A ground-state mean from energy bounds: a cluster–Ising model on a triangle

Each site has a spin ½ with Pauli matrices X, Y, Z, and a string is a product of these. Enclose ⟨O⟩ in any ground state, for
  (a) H = −X₁Z₂Z₃ − Z₁X₂Z₃ − Z₁Z₂X₃ − 3Z₁Z₂ − 3Z₁Z₃ − 3Z₂Z₃
    O = Z₁Z₂ + Z₁Z₃ + Z₂Z₃
  (b) H = −2X₁Z₂Z₃ − 2Z₁X₂Z₃ − 2Z₁Z₂X₃ − X₁X₂ − X₁X₃ + X₂X₃
    O = X₁Z₂Z₃
  (c) H = −X₁Z₂Z₃ − Z₁X₂Z₃ − Z₁Z₂X₃ − 2Z₁Z₂ − 2Z₁Z₃ − 2Z₂Z₃
    O = Z₁X₂Z₃

Bounds are rounded outwards (lower ones down, upper ones up). Percentages come from the rounded numbers as printed.

(a) For an upper bound, start from the uniform mixture with Z₁Z₃ = Z₂Z₃ = 1. With c = cos θ and s = sin θ, U = exp(iθG/2) has U†PU = cP + i·sPG if P anticommutes with G. Apply U in turn for
  G = Z₁Y₂, c₁ = 40/41, s₁ = −9/41
  G = Z₂Y₃, c₂ = 40/41, s₂ = −9/41
  G = Y₁Z₂, c₃ = 40/41, s₃ = −9/41
Only products of the fixed strings have nonzero means in the starting state, so ⟨X₁Z₂Z₃⟩ = −c₂s₃ = 360/1681, ⟨Z₁X₂Z₃⟩ = −s₁ = 9/41, ⟨Z₁Z₂X₃⟩ = −s₂c₃ = 360/1681, ⟨Z₁Z₂⟩ = c₁c₃ = 1600/1681, ⟨Z₁Z₃⟩ = c₂c₃ = 1600/1681, ⟨Z₂Z₃⟩ = c₁c₂ = 1600/1681. This gives ⟨H⟩ = −360/1681 − 9/41 − 360/1681 − 3·(1600/1681) − 3·(1600/1681) − 3·(1600/1681) ≤ −9.2141.

If K = H + λO has ⟨K⟩ ≥ L in every state, then in a ground state λ⟨O⟩ is at least L minus the trial energy.

For λ = 3/2, K = −X₁Z₂Z₃ − Z₁X₂Z₃ − Z₁Z₂X₃ − (3/2)Z₁Z₂ − (3/2)Z₁Z₃ − (3/2)Z₂Z₃. On any set of mutually anticommuting strings P, Σ⟨P⟩² ≤ 1, because the operator Σ⟨P⟩P has the mean Σ⟨P⟩² and squares to that same number. These inequalities can be added with weights. The weighted sets
  1 × {Z₁Z₂X₃, Z₁Z₃}
  1 × {Z₁X₂Z₃, Z₂Z₃}
  1 × {X₁Z₂Z₃, Z₁Z₂}
add up to ⟨X₁Z₂Z₃⟩² + ⟨Z₁X₂Z₃⟩² + ⟨Z₁Z₂X₃⟩² + ⟨Z₁Z₂⟩² + ⟨Z₁Z₃⟩² + ⟨Z₂Z₃⟩² ≤ 3. By Cauchy–Schwarz, with each squared coupling divided by its coefficient in that sum,
  ⟨K⟩² ≤ 3·(1 + 1 + 1 + (9/4)/1 + (9/4)/1 + (9/4)/1) = 117/4,
so ⟨O⟩ ≥ (−√(117/4) + 9.2141)/(3/2) ≥ 2.537.

For λ = −4, K = −X₁Z₂Z₃ − Z₁X₂Z₃ − Z₁Z₂X₃ − 7Z₁Z₂ − 7Z₁Z₃ − 7Z₂Z₃. The weighted sets
  1 × {Z₁Z₂X₃, Z₁Z₃}
  1 × {Z₁X₂Z₃, Z₂Z₃}
  1 × {X₁Z₂Z₃, Z₁Z₂}
add up to ⟨X₁Z₂Z₃⟩² + ⟨Z₁X₂Z₃⟩² + ⟨Z₁Z₂X₃⟩² + ⟨Z₁Z₂⟩² + ⟨Z₁Z₃⟩² + ⟨Z₂Z₃⟩² ≤ 3. By Cauchy–Schwarz,
  ⟨K⟩² ≤ 3·(1 + 1 + 1 + 49 + 49 + 49) = 450,
so ⟨O⟩ ≤ (√450 − 9.2141)/4 ≤ 3.000.

Hence 2.537 ≤ ⟨O⟩ ≤ 3.000, which is 7.7% of [−3, 3]. Numerically (uncertified) ⟨O⟩ ≈ 2.890.

(b) For an upper bound, take the state (unnormalized, with Z = 1 on ↑):
  2|↑↑↑⟩ + 2|↑↑↓⟩ + 2|↑↓↑⟩ − 3|↑↓↓⟩ + 3|↓↑↑⟩ − 2|↓↑↓⟩ − 2|↓↓↑⟩ − 2|↓↓↓⟩ on sites 1, 2 and 3, with ⟨X₁X₂⟩ = ⟨X₁X₃⟩ = 4/21, ⟨X₂X₃⟩ = −4/21, ⟨X₁Z₂Z₃⟩ = ⟨Z₁X₂Z₃⟩ = ⟨Z₁Z₂X₃⟩ = 20/21
This gives ⟨H⟩ = −2·(20/21) − 2·(20/21) − 2·(20/21) − 4/21 − 4/21 − 4/21 = −44/7 ≤ −6.2857.

For λ = 2, K = −2Z₁X₂Z₃ − 2Z₁Z₂X₃ − X₁X₂ − X₁X₃ + X₂X₃. The weighted sets
  2 × {Z₁Z₂X₃, X₁X₃}
  1 × {Z₁Z₂X₃, X₂X₃}
  2 × {Z₁X₂Z₃, X₁X₂}
  1 × {Z₁X₂Z₃, X₂X₃}
add up to 3⟨Z₁X₂Z₃⟩² + 3⟨Z₁Z₂X₃⟩² + 2⟨X₁X₂⟩² + 2⟨X₁X₃⟩² + 2⟨X₂X₃⟩² ≤ 6. By Cauchy–Schwarz,
  ⟨K⟩² ≤ 6·(4/3 + 4/3 + 1/2 + 1/2 + 1/2) = 25,
so ⟨O⟩ ≥ (−√25 + 44/7)/2 ≥ 0.642.

From above we keep the trivial ⟨O⟩ ≤ 1.

Hence 0.642 ≤ ⟨O⟩ ≤ 1.000, which is 18% of [−1, 1]. Numerically ⟨O⟩ ≈ 0.963.

(c) For an upper bound, take the state:
  7|↑↑↑⟩ + |↑↑↓⟩ + |↑↓↑⟩ − |↑↓↓⟩ + |↓↑↑⟩ − |↓↑↓⟩ − |↓↓↑⟩ − 6|↓↓↓⟩ on sites 1, 2 and 3, with ⟨Z₁Z₂⟩ = ⟨Z₁Z₃⟩ = ⟨Z₂Z₃⟩ = 83/91, ⟨X₁Z₂Z₃⟩ = ⟨Z₁X₂Z₃⟩ = ⟨Z₁Z₂X₃⟩ = 30/91
This gives ⟨H⟩ = −30/91 − 30/91 − 30/91 − 2·(83/91) − 2·(83/91) − 2·(83/91) = −84/13 ≤ −6.4615.

For λ = 1, K = −X₁Z₂Z₃ − Z₁Z₂X₃ − 2Z₁Z₂ − 2Z₁Z₃ − 2Z₂Z₃. The weighted sets
  1 × {Z₁Z₂X₃, Z₁Z₃}
  2 × {Z₁Z₂X₃, Z₂Z₃}
  2 × {X₁Z₂Z₃, Z₁Z₂}
  1 × {X₁Z₂Z₃, Z₁Z₃}
add up to 3⟨X₁Z₂Z₃⟩² + 3⟨Z₁Z₂X₃⟩² + 2⟨Z₁Z₂⟩² + 2⟨Z₁Z₃⟩² + 2⟨Z₂Z₃⟩² ≤ 6. By Cauchy–Schwarz,
  ⟨K⟩² ≤ 6·(1/3 + 1/3 + 4/2 + 4/2 + 4/2) = 40,
so ⟨O⟩ ≥ (−√40 + 84/13) ≥ 0.136.

For λ = −2, K = −X₁Z₂Z₃ − 3Z₁X₂Z₃ − Z₁Z₂X₃ − 2Z₁Z₂ − 2Z₁Z₃ − 2Z₂Z₃. The weighted sets
  3 × {Z₁Z₂X₃, Z₁Z₃}
  4 × {Z₁X₂Z₃, Z₁Z₂}
  5 × {Z₁X₂Z₃, Z₂Z₃}
  1 × {X₁Z₂Z₃, Z₁Z₂}
  2 × {X₁Z₂Z₃, Z₁Z₃}
add up to 3⟨X₁Z₂Z₃⟩² + 9⟨Z₁X₂Z₃⟩² + 3⟨Z₁Z₂X₃⟩² + 5⟨Z₁Z₂⟩² + 5⟨Z₁Z₃⟩² + 5⟨Z₂Z₃⟩² ≤ 15. By Cauchy–Schwarz,
  ⟨K⟩² ≤ 15·(1/3 + 9/9 + 1/3 + 4/5 + 4/5 + 4/5) = 61,
so ⟨O⟩ ≤ (√61 − 84/13)/2 ≤ 0.675.

Hence 0.136 ≤ ⟨O⟩ ≤ 0.675, which is 27% of [−1, 1]. Numerically ⟨O⟩ ≈ 0.333.